Ground-state bootstrap of coupled anharmonic modes

On the whole of ℝ³, with ħ = 1, H = ½(p_x² + p_y² + p_z²) + V and
  V = 0.5x⁴ + 2y² + y⁴ + z² + 0.25z⁴ + 0.5x³z + 2xy − 0.25xyz² + 0.5xz².
Bound the ground energy E₀ on both sides.

Bounds, including derived ones, are rounded outwards (lower ones down, upper ones up). Widths, growth factors and percentages come from the printed numbers.

The partial derivatives of V are
  V_x = 2x³ + 1.5x²z − 0.25yz² + 0.5z² + 2y
  V_y = −0.25xz² + 4y³ + 2x + 4y
  V_z = 0.5x³ − 0.5xyz + z³ + xz + 2z
Stationarity, ⟨[H, O]⟩ = 0, gives
  O = xp_x: ⟨p_x²⟩ = 2⟨x⁴⟩ + 1.5⟨x³z⟩ − 0.25⟨xyz²⟩ + 0.5⟨xz²⟩ + 2⟨xy⟩
  O = yp_y: ⟨p_y²⟩ = −0.25⟨xyz²⟩ + 4⟨y⁴⟩ + 2⟨xy⟩ + 4⟨y²⟩
  O = zp_z: ⟨p_z²⟩ = 0.5⟨x³z⟩ − 0.5⟨xyz²⟩ + ⟨z⁴⟩ + ⟨xz²⟩ + 2⟨z²⟩
  O = p_x: 2⟨x³⟩ + 1.5⟨x²z⟩ − 0.25⟨yz²⟩ + 0.5⟨z²⟩ + 2⟨y⟩ = 0
  O = p_y: −0.25⟨xz²⟩ + 4⟨y³⟩ + 2⟨x⟩ + 4⟨y⟩ = 0
So E₀ = ⟨ε⟩, with ε = 1.5x⁴ + 1.5x³z − 0.75xyz² + 3y⁴ + 0.75z⁴ + 1.25xz² + 4xy + 4y² + 2z².

Every state has ⟨O†O⟩ ≥ 0, and the ground state also has ⟨O†[H, O]⟩ ≥ 0, as O cannot lower its energy. For O = ∂_x + W, with a polynomial W, these are ⟨P⟩ ≥ 0 and ⟨N⟩ ≥ 0, where
  P = xV_x + W² − W_x, N = ½V_xx − 2WV_x + 0.5|∇W|², and likewise in the other variables.

From below:
  O = ∂_x − 0.09 + 0.88x + 0.59y + 0.11z − 0.24x² − 0.33xy − 0.04xz + 0.05y² − 0.01yz + 0.63z²: P₁ = 2.0576x⁴ + 0.1584x³y + 1.5192x³z + 0.0849x²y² + 0.0312x²yz − 0.3008x²z² − 0.033xy³ + 0.0026xy²z − 0.665xyz² − 0.0504xz³ + 0.0025y⁴ − 0.001y³z + 0.0631y²z² − 0.0126yz³ + 0.3969z⁴ − 0.4224x³ − 0.864x²y − 0.1232x²z − 0.3014xy² − 0.1374xyz + 1.6xz² + 0.059y³ − 0.0008y²z + 0.7412yz² + 0.1386z³ + 0.8176x² + 3.0978xy + 0.2008xz + 0.3391y² + 0.1316yz − 0.1013z² + 0.3216x + 0.2238y + 0.0202z − 0.8719
  O = ∂_y − 0.07 + 0.64x + 2.2y + 0.19x² + 0.07xy + 0.04xz + 0.02y² − 0.01yz − 0.14z²: P₂ = 0.0361x⁴ + 0.0266x³y + 0.0152x³z + 0.0125x²y² + 0.0018x²yz − 0.0516x²z² + 0.0028xy³ + 0.0002xy²z − 0.2704xyz² − 0.0112xz³ + 4.0004y⁴ − 0.0004y³z − 0.0055y²z² + 0.0028yz³ + 0.0196z⁴ + 0.2432x³ + 0.9256x²y + 0.0512x²z + 0.3336xy² + 0.1632xyz − 0.1792xz² + 0.088y³ − 0.044y²z − 0.616yz² + 0.383x² + 4.8062xy − 0.0056xz + 8.8372y² + 0.0014yz + 0.0196z² − 0.1596x − 0.348y + 0.01z − 2.1951
  O = ∂_z − 0.03 + 0.17x − 0.02y + 1.5z − 0.03x² + 0.02xz + 0.02y² − 0.05yz − 0.04z²: P₃ = 0.0009x⁴ + 0.4988x³z − 0.0012x²y² + 0.003x²yz + 0.0028x²z² + 0.0008xy²z − 0.502xyz² − 0.0016xz³ + 0.0004y⁴ − 0.002y³z + 0.0009y²z² + 0.004yz³ + 1.0016z⁴ − 0.0102x³ + 0.0012x²y − 0.0832x²z + 0.0068xy² − 0.0178xyz + 1.0464xz² − 0.0008y³ + 0.062y²z − 0.1484yz² − 0.12z³ + 0.0307x² − 0.0068xy + 0.5088xz − 0.0008y² − 0.057yz + 4.2524z² − 0.0302x + 0.0512y − 0.01z − 1.4991
  ε − 0.5P₁ − 0.5P₂ − 0.5P₃ = 0.4527x⁴ − 0.0925x³y + 0.4834x³z − 0.0481x²y² − 0.018x²yz + 0.1748x²z² + 0.0151xy³ − 0.0018xy²z − 0.0313xyz² + 0.0316xz³ + 0.99835y⁴ + 0.0017y³z − 0.02925y²z² + 0.0029yz³ + 0.04095z⁴ + 0.0947x³ − 0.0314x²y + 0.0776x²z − 0.0195xy² − 0.004xyz + 0.0164xz² − 0.0731y³ − 0.0086y²z + 0.0116yz² − 0.0093z³ − 0.61565x² + 0.0514xy − 0.352xz − 0.58775y² − 0.038yz − 0.08535z² − 0.0659x + 0.0365y − 0.0101z + 2.28305
This is 1.9 plus a sum of squares, whose exact Gram matrix has size 10.
Hence E₀ ≥ 1.9.

From above:
  O = ∂_x + 2.6x + 0.06y − 0.09z: N₄ = −10.4x⁴ − 0.24x³y − 7.44x³z − 0.18x²yz + 0.27x²z² + 1.3xyz² + 0.03y²z² − 0.045yz³ − 2.6xz² − 0.06yz² + 0.09z³ + 3x² − 10.4xy + 1.5xz − 0.24y² + 0.36yz + 3.38585
  O = ∂_y + 0.06x + 3y + 0.08z: N₅ = 0.03x²z² − 0.48xy³ + 1.5xyz² + 0.04xz³ − 24y⁴ − 0.64y³z − 0.24x² − 12.48xy − 0.32xz − 18y² − 0.64yz + 6.505
  O = ∂_z − 0.09x + 0.08y + 2z: N₆ = 0.09x⁴ − 0.08x³y − 2x³z − 0.09x²yz + 0.08xy²z + 2xyz² + 0.18xz³ − 0.16yz³ − 4z⁴ + 0.18x²z − 0.16xyz − 4xz² − 0.25xy + 0.36xz − 0.32yz − 6.5z² + 0.5x + 3.00725
  −ε − 0.19N₄ − 0.19N₅ − 0.29N₆ − 0.02V_x − 0.06V_y − 0.02V_z = 0.4499x⁴ + 0.0688x³y + 0.4936x³z + 0.0603x²yz − 0.057x²z² + 0.0912xy³ − 0.0232xy²z − 0.362xyz² − 0.0598xz³ + 1.56y⁴ + 0.1216y³z − 0.0057y²z² + 0.05495yz³ + 0.41z⁴ − 0.05x³ − 0.0822x²z + 0.0564xyz + 0.419xz² − 0.24y³ + 0.0164yz² − 0.0371z³ − 0.5244x² + 0.4197xy − 0.3486xz − 0.5344y² + 0.146yz − 0.125z² − 0.265x − 0.28y − 0.04z − 2.751364
This is −3.3 plus a sum of squares, whose exact Gram matrix has size 10.
Hence E₀ ≤ 3.3.

Give weight 1 to x, y and z and weight 2 to each momentum. Both conditions, for all O up to a total weight, and stationarity, for products of two such O, form a semidefinite program in the moments. Its least and greatest ⟨H⟩ bound E₀, and its duals are checked exactly. The width between the bounds is relative to the zero-point energy, E₀ − min V ≈ 2.47.

constraints | free moments | lower | upper | width | seconds
⟨V⟩ with position moments only | 34 | −0.1237 | none | — | 0.04
weight 2, without ⟨O†[H, O]⟩ ≥ 0 | 28 | 1.95 | none | — | 0.05
weight 2 (13 operators) | 46 | 1.95 | 2.99 | 0.42 | 0.1
weight 3 (32 operators) | 134 | 2.3464 | 2.398 | 0.021 | 2
weight 4 (71 operators) | 263 | 2.351112 | 2.35199 | 3.6×10⁻⁴ | 26

Trial states give E₀ ≤ 2.446 (Hartree product) and E₀ ≤ 2.351146 (24 oscillator states a variable). The bootstrap's upper bound passes the first at weight 3.

With constraints left out at weight 3, each bound's distance from the opposite end of the best interval, [2.351112, 2.351146], grows by the factor in brackets:

restriction | lower | upper
momenta appear in no product | 2.340 (×2.3) | 2.81 (×9.8)
no O above weight 2 mixes variables | 2.298 (×11) | 2.450 (×2.1)
⟨O†[H, O]⟩ ≥ 0 only to weight 2, stationarity kept | 1.95 (×85) | 2.99 (×14)
no O of weight 3 acts on x | 2.13 (×47) | 2.68 (×7.0)
no O of weight 3 acts on z | 2.273 (×16) | 2.52 (×3.6)

The same constraints bound other means. The further columns are uncertified.

mean of | certified at weight 3 | a loose optimum at weight 2, without ⟨O†[H, O]⟩ ≥ 0 | Hartree product state
x | [−0.177, −0.094] | −0.065 | −0.12
y | [0.025, 0.055] | 0.016 | 0.038
z | [0.036, 0.049] | 0.050 | 0.022
x² | [0.412, 0.470] | 0.72 | 0.37
y² | [0.2152, 0.2239] | 0.29 | 0.20
z² | [0.310, 0.321] | 0.35 | 0.30
xy | [−0.103, −0.081] | −0.20 | −0.0046
yz | [0.0123, 0.0187] | 0.029 | 0.00081
xz | [−0.071, −0.055] | −0.089 | −0.0026

The covariance of x and y is in [−0.101, −0.071], so they are anticorrelated. A Gaussian with variances 0.34, 0.2 and 0.3, centred at (−0.11, 0.03, 0.02), gives E₀ ≤ 2.463, above the best upper bound by 4.5% of the zero-point energy. The harmonic approximation min V + ½Σω, with min V ≈ −0.1237 and ω ≈ 0.890, 1.537, 2.543, gives 2.3613, which is provably too high.